Heat-bath dynamics of the paths of a 3-state Markov chain

A doubly infinite sequence of the letters a, b, c is a stationary Markov chain, whose transition matrix is [[4,0,2], [2,2,2], [1,2,3]]/6. At rate 1 each site is redrawn given all the others. Bound the generator's gap Δ in equilibrium.

All bounds are rounded outwards (lower ones down, upper ones up). The percentage width comes from the printed bounds, as does the percentage after “at least”, which is rounded down.

Minus the generator is H = Σhᵢ, with projectors hᵢ = 1 − (conditional average over site i). In each context, with a dot for that site, the odds of a:b:c are
8:0:1 in a·a
4:0:3 in a·c
4:2:1 in b·a
0:1:1 in b·b
2:2:3 in b·c
4:4:3 in c·a
0:2:3 in c·b
2:4:9 in c·c
Elsewhere its value is forced.
The moves connect all fillings of 2 or more sites, so only constants are invariant.

Path coupling gives Δ ≥ κ if a one-site difference between two copies always heals faster, by κ, than it spreads. The same update rule extends to forbidden configurations, so the copies may pass through those. The difference heals at rate 1, and spreads at the total variation by which it shifts a neighbour's law. When the site beyond is a, b, c, that is:
difference | left | right | worst total
a/b | 8/9, 4/7, 4/11 | 20/63, 1/2, 2/7 | 25/18
a/c | 20/63, 2/7, 18/55 | 52/99, 2/5, 46/105 | 422/495
b/c | 4/7, 2/7, 2/15 | 16/77, 1/10, 6/35 | 60/77
So κ = 1 − 25/18 = −7/18, which fails.

H² is H plus anticommutators, and only nearby ones can be negative. They obey {hᵢ,hⱼ} ≥ −c(hᵢ + hⱼ), with c the largest canonical correlation below 1 between the two sites, given the rest. The leading cases, one for each nonzero value:
context | joint weights | c²
a··a | [[32,0,4], [0,0,0], [4,4,3]] | 0.3745
a··b | [[0,0,4], [0,0,0], [0,2,3]] | 8²/(4·5·2·7) = 8/35
a··c | [[16,0,12], [0,0,0], [2,4,9]] | 0.2915
b··a | [[16,0,2], [8,4,2], [4,4,3]] | 33957x² − 8057x + 72 = 0, x = 0.2280
b··b | [[0,0,2], [0,2,2], [0,2,3]] | 19/140
b··c | [[8,0,6], [4,4,6], [2,4,9]] | 36015x² − 7399x + 108 = 0, x = 0.1896
c··a | [[16,0,2], [16,8,4], [12,12,9]] | 571725x² − 102460x + 864 = 0, x = 0.1703
c··b | [[0,0,2], [0,4,4], [0,6,9]] | 1/15
c··c | [[8,0,6], [8,8,12], [6,12,27]] | 67375x² − 10360x + 144 = 0, x = 0.1383
So c ≤ 0.612: H² ≥ (1 − 2c)H has coefficient −0.224 and fails.

The transfer matrix on a, b, c is [[4,0,2], [2,2,2], [1,2,3]]/6. From (6x − 1)(3x − 1)(x − 1) = 0 its top eigenvalue is 1, with left vector (2, 1, 2) and right (1, 1, 1). So P(aa) = 4/15, P(ac) = 2/15, P(ba) = 1/15, P(bb) = 1/15, P(bc) = 1/15, P(ca) = 1/15, P(cb) = 2/15, P(cc) = 1/5.

Upper bounds. A test function Σₓe^(ikx)uₓ gives Δ ≤ f/S, its Dirichlet form over its variance, per site. Below, [w] is 1 where the string w occurs and 0 elsewhere. For u = [a] at k = 0, f sums probability × rate × |change|² over one direction of each move that contributes: a(c→a)a 1/45 × 8/9 × 1; a(c→a)c 1/15 × 4/7 × 1; b(b→a)a 1/45 × 4/7 × 1; b(b→a)c 1/45 × 2/7 × 1; b(c→a)a 1/90 × 4/7 × 1; b(c→a)c 1/30 × 2/7 × 1; c(b→a)a 2/45 × 4/11 × 1; c(b→a)c 2/45 × 2/15 × 1; c(c→a)a 1/30 × 4/11 × 1; c(c→a)c 1/10 × 2/15 × 1. S is the Fourier sum of the covariances at all distances. The best few distinct bounds from each length of string, with k the best multiple of π/2 or π/3 for each u:
u | mean | covariance at distance 0, 1, … | k | S | f | Δ ≤
[a] | 2/5 | 6/25, 8/75, 1/25 | 0 | 72/125 | 0.140 | 0.244
[c] | 2/5 | 6/25, 1/25, 1/150 | 0 | 42/125 | 1679/8910 | 0.561
[a] − [b] | 1/5 | 14/25, 17/75, 37/450 | 0 | 158/125 | 0.353 | 0.280
[a] − [c] | 0 | 4/5, 4/15, 4/45 | 0 | 8/5 | 0.527 | 0.330
[aa] | 4/15 | 44/225, 8/75, 32/675 | 0 | 628/1125 | 0.1644 | 0.295
[ac] | 2/15 | 26/225, −4/225, −7/675 | π/3 | 1144/9765 | 0.0930 | 0.794
[aaa] | 8/45 | 296/2025, 176/2025, 32/675 | 0 | 1624/3375 | 0.1733 | 0.361
[aac] | 4/45 | 164/2025, −16/2025, −16/2025 | π/3 | 0.0909 | 0.0780 | 0.859
Optimizing u on 2, 3, 4, 5, 6 sites (5, 13, 34, 89, 233 parameters, 0.2 s) gives Δ ≤ 0.2358, 0.2291, 0.2283, 0.22805, 0.22802 at k = 0.

Lower bounds. Let εₘ be the least nonzero level of m consecutive terms with the worst fixed boundary. Terms more than 1 apart commute, so their products are ≥ 0, and ‖h‖ ≤ 1. Squaring the block and adding its translates, as Knabe did, then gives Δ ≥ (mεₘ − 1)/(m − 1). Gosset and Mozgunov's weights j(m + 1 − j) on the terms give (28/27)(ε₆ − 3/28) at m = 6. A semidefinite program also finds a γ for which H² − γH splits into positive m-term pieces and positive distant products, so Δ ≥ γ.
m | largest matrix | εₘ ≥ | that boundary | Knabe | Gosset–Mozgunov | unknowns in the program | γ | seconds
2 | 8 | 0.3880 | a…a | none | none | 16 | 0.148 | 0.03
3 | 21 | 0.2988 | a…a | none | none | 155 | 0.213 | 0.06
4 | 55 | 0.2656 | a…a | 0.0208 | 0.0780 | 1180 | 0.2247 | 0.6
5 | 144 | 0.2508 | a…a | 0.0635 | 0.118 | 8394 | 0.22717 | 89
6 | 377 | 0.2434 | a…a | 0.0920 | 0.141 | – | not run | 0.5

So 0.22717 ≤ Δ ≤ 0.22802, a width of 0.37% of the upper bound. The level ε₆ exceeds Δ by at least 6.7%.